Exact dimer ground states of a spin-(½, ½, 3/2, 3/2) chain with two dimers per cell

Each cell n ∈ ℤ has spins aₙ, bₙ, cₙ and dₙ of lengths ½, ½, 3/2 and 3/2 (ħ = 1), in that order. With Tₙ = aₙ + bₙ and Uₙ = cₙ + dₙ,

H = D + λV, D = Σₙ [0.5 Tₙ² + 0.5 Uₙ²], V = Σₙ [dₙ·Tₙ₊₁ − cₙ·Tₙ − aₙ₊₁·Uₙ].

Singlets on these dimers have energy 0. Bracket the range −λ₋ ≤ λ ≤ λ₊ in which no state is lower.

Bounds are rounded outwards (lower ones down, upper ones up), but values after ≈ are rounded to the nearest. Percentages come from the printed bounds.

If C is a spin, or a sum of spins, outside a dimer of total spin T, and has length at most ℓ, then −r T²/2 ≤ C·T ≤ ℓ T²/2, with r = 1 for ℓ = ½ and ℓ + 1 otherwise, the triplet being the worst case. H ≥ 0 as long as each dimer's term in D pays for its terms in λV.

For λ > 0, the terms of V, grouped by dimer, obey dₙ₋₁·Tₙ − cₙ·Tₙ ≥ −(5/2 + 3/2) Tₙ²/2 and −aₙ₊₁·Uₙ ≥ −(1/2) Uₙ²/2, so λ₊ ≥ 1/4. H is also the sum of the translates of

0.25 T₁² + 0.25 T₂² + 0.5 U₁² + λ[d₁·T₂ − c₁·T₁ − a₂·U₁],

which on a₁…b₂ first turns negative at |λ| = 0.5092 for total spin 1, 0.4845 for 2, 0.9636 for 3 and 1.7495 for 4 (and no sooner for any other), so λ₊ ≥ 0.484.

Any state with ⟨λV⟩ < 0 wins once |λ| > ⟨D⟩/|⟨V⟩|. Trial states that gained little or nothing are left out. As a product state that repeats every cell, couple c₁ + b₂ (spin 2) with d₁ to total spin ½, pointing up, so that ⟨c₁·d₁⟩ = −27/8, ⟨d₁·b₂⟩ = −9/8, ⟨cᶻ₁⟩ = 3/4, ⟨bᶻ₂⟩ = 1/4 and ⟨dᶻ₁⟩ = −1/2; point a₁ up. Per cell this has ⟨D⟩ = 5/4 and ⟨V⟩ = −33/16, so λ₊ ≤ 20/33 ≈ 0.6061. The best state of a finite run, with singlets elsewhere, gives λ₊ ≤ 0.5605 on c₁…d₂ (total spin 1) and 0.5552 on c₁…b₃ (1). Matrix-product states of bond dimension χ give λ₊ ≤ 1.4602/2.8899 ≤ 0.5053 (χ = 4) and 1.3916/2.7811 ≤ 0.5004 (χ = 8). Sharing each term among its copies in a cluster, equally or optimally, gives these lower bounds on λ₊:

best cluster tried of each length | equal shares | optimized | short of 0.5004 by | time
c₁…c₂ | 0.438 | 0.438 | 12% | 0.03 s
a₁…b₂ | 0.484 | 0.484 | 3.3% | 0.03 s
a₁…c₂ | 0.346 | 0.484 | 3.3% | 0.08 s
c₁…b₃ | 0.3809 | 0.488 | 2.5% | 0.9 s
b₁…b₃ | 0.3809 | 0.488 | 2.5% | 5 s

So 0.488 ≤ λ₊ ≤ 0.5004. The lower bound comes from the row c₁…b₃, and the upper from the state with χ = 8, by separate certificates that are not printed.

For λ < 0, the terms of −V, grouped by dimer, obey cₙ·Tₙ − dₙ₋₁·Tₙ ≥ −(5/2 + 3/2) Tₙ²/2 and aₙ₊₁·Uₙ ≥ −Uₙ²/2, so λ₋ ≥ 1/4. H is also the sum of the translates of

0.25 T₁² + 0.25 T₂² + 0.5 U₁² + λ[d₁·T₂ − c₁·T₁ − a₂·U₁],

which on a₁…b₂ first turns negative at |λ| = 1.0909 for total spin 0, 0.4703 for 1, 0.4566 for 2 and 1.2173 for 3 (and no sooner for any other), so λ₋ ≥ 0.456.

As a product state that repeats every two cells, couple a₁ with b₁ to a singlet, so that ⟨a₁·b₁⟩ = −3/4; couple d₁ + a₂ (spin 2) with c₁ to total spin ½, pointing up, so that ⟨c₁·d₁⟩ = −27/8, ⟨c₁·a₂⟩ = −9/8, ⟨dᶻ₁⟩ = 3/4, ⟨aᶻ₂⟩ = 1/4 and ⟨cᶻ₁⟩ = −1/2; couple b₂ + d₂ (spin 2) with c₂ to total spin ½, pointing up, so that ⟨b₂·c₂⟩ = −9/8, ⟨c₂·d₂⟩ = −27/8, ⟨bᶻ₂⟩ = 1/4, ⟨dᶻ₂⟩ = 3/4 and ⟨cᶻ₂⟩ = −1/2. Per cell this has ⟨D⟩ = 25/32 and ⟨V⟩ = 41/32, so λ₋ ≤ 25/41 ≈ 0.6098. Finite runs give λ₋ ≤ 0.5175 on c₁…d₂ (total spin 1) and 0.5112 on c₁…b₃ (1). Matrix-product states give λ₋ ≤ 1.5055/3.1478 ≤ 0.4783 (χ = 4) and 1.4320/3.0238 ≤ 0.4736 (χ = 8). Clusters give these lower bounds on λ₋:

best cluster tried of each length | equal shares | optimized | short of 0.4736 by | time
c₁…c₂ | 0.327 | 0.327 | 31% | 0.05 s
a₁…b₂ | 0.456 | 0.456 | 3.7% | 0.06 s
d₁…b₃ | 0.333 | 0.456 | 3.7% | 0.1 s
c₁…b₃ | 0.326 | 0.459 | 3.1% | 1 s
b₁…b₃ | 0.326 | 0.459 | 3.1% | 4 s

So 0.459 ≤ λ₋ ≤ 0.4736. The lower bound comes from the row c₁…b₃, and the upper from the state with χ = 8, by separate certificates that are not printed.